Bottom of the lowest band, from local energies, in a base-centred orthorhombic lattice with space group Cccm

A particle in the infinite continuum has H = −∇² + V, where

V = 2.5 C₁ + 4 C₂
C₁ = cos x cos y
C₂ = sin x sin y cos z

The coordinates are the phases bᵢ·r of the conventional cell's reciprocal basis, so ∇² = ∂x² + 0.75∂y² + 1.25∂z², with energies in units of ħ²b₁²/2m. Reciprocal vectors G = (h, j, l) have integer entries with h + j even, and |G|² = h² + 0.75j² + 1.25l². Bound the least energy E₀, which is measured from V's mean.

Bounds are rounded outwards (lower ones down, upper ones up). Percentages come from the printed numbers.

Term by term V ≥ −(2.5×1 + 4×1) = −6.5, and subdividing the cell proves V ≥ v = −4.01. To improve on E₀ ≥ −4.01, write H = (∇ + ∇S)†·(∇ + ∇S) + ε, with S real and periodic. Here ε = V + ∇²S − |∇S|² is the local energy of exp(−S). The first term is nonnegative and annihilates exp(−S), so min ε ≤ E₀ ≤ max ε (Barta).

Build S from C₁ and C₂. Each symmetrized wave C below has −∇²C = tC, so its coefficient in ∇Cᵢ·∇Cⱼ is that in CᵢCⱼ times (tᵢ + tⱼ − t)/2.

wave | t | size at most
C₁ | 1.75 | 1
C₂ | 3 | 1
C₃ = cos 2y | 3 | 1
C₄ = cos 2x | 4 | 1
C₅ = cos 2z | 5 | 1
C₆ = cos 2x cos 2y | 7 | 1
C₇ = cos 2y cos 2z | 8 | 1
C₈ = sin 2x sin 2y cos z | 8.25 | 1
C₉ = cos 2x cos 2z | 9 | 1
C₁₀ = cos 2x cos 2y cos 2z | 12 | 1

C₁² = 1/4 + (1/4) C₃ + (1/4) C₄ + (1/4) C₆, so |∇C₁|² = 7/16 + (1/16) C₃ − (1/16) C₄ − (7/16) C₆
C₁C₂ = (1/4) C₈, so ∇C₁·∇C₂ = −(7/16) C₈
C₂² = 1/8 − (1/8) C₃ − (1/8) C₄ + (1/8) C₅ + (1/8) C₆ − (1/8) C₇ − (1/8) C₉ + (1/8) C₁₀, so |∇C₂|² = 3/8 − (3/16) C₃ − (1/8) C₄ + (1/16) C₅ − (1/16) C₆ + (1/8) C₇ + (3/16) C₉ − (3/8) C₁₀

For S = s₁C₁ + s₂C₂, ε has mean −0.4375 s₁² − 0.375 s₂², and its terms include C₁ times 2.5 − 1.75 s₁ and C₂ times 4 − 3 s₂.

The coefficients 10/7 and 4/3 would make ∇²S cancel V. Tuned for a term-by-term estimate, S = 0.58 C₁ + 0.83 C₂ gives
ε = −0.4055125 + 1.485 C₁ + 1.51 C₂ + 0.10814375 C₃ + 0.1071375 C₄ − 0.04305625 C₅ + 0.19023125 C₆ − 0.0861125 C₇ + 0.421225 C₈ − 0.12916875 C₉ + 0.2583375 C₁₀.
The waves add up to at most 4.339 in size, so E₀ ≥ −4.75, which is no better than v.

Tuned for the true minimum, S = 0.66 C₁ + 0.88 C₂ gives
ε = −0.480975 + 1.345 C₁ + 1.36 C₂ + 0.117975 C₃ + 0.124025 C₄ − 0.0484 C₅ + 0.238975 C₆ − 0.0968 C₇ + 0.5082 C₈ − 0.1452 C₉ + 0.2904 C₁₀.
Subdivision proves −1.54 ≤ ε ≤ 1.4 everywhere.

Since min ε is concave in S, it can be maximized numerically, and then proved by subdivision. The listed waves join S in order of their terms' sizes in the last ε above. The shortfall is measured from the upper end of −1.1344 ≤ E₀ ≤ −1.1343, which Ritz's method and a Schur complement give in 669 fully symmetric functions (the ground state is positive, so it has that symmetry).

waves in S | rounded coefficients of C₁, C₂ | E₀ ≥ | relative shortfall | time
C₁ and C₂ | 0.66, 0.88 | −1.533 | 35% | 0.1 s
+ C₈, C₁₀ | 0.86, 1.0 | −1.337 | 18% | 1.0 s
+ C₄, C₆, C₉ | 0.90, 1.1 | −1.294 | 14% | 1.1 s
+ C₃, C₅, C₇ | 0.90, 1.1 | −1.226 | 8.1% | 0.5 s
+ 10 more from the previous row's ε | 0.99, 1.1 | −1.189 | 4.8% | 0.7 s
+ 20 more from the previous row's ε | 1.1, 1.2 | −1.151 | 1.5% | 1.5 s

Add one wave to C₁ and C₂ and optimize again, for six of the eight others. C₃ with a rounded coefficient of 0.0095 gives E₀ ≥ −1.504 (removing 7.3% of the shortfall), C₄ with −0.0076 gives −1.499 (8.5%), C₆ with 0.0079 gives −1.497 (9.0%), C₉ with −0.0042 gives −1.500 (8.3%) and C₁₀ with 0.0047 gives −1.502 (7.8%). C₈ removes little or nothing.

Second-order perturbation theory gives −2.5²×(1/4)/1.75 − 4²×(1/8)/3 ≈ −1.5595, which is provably too low, by about 37% of |E₀|.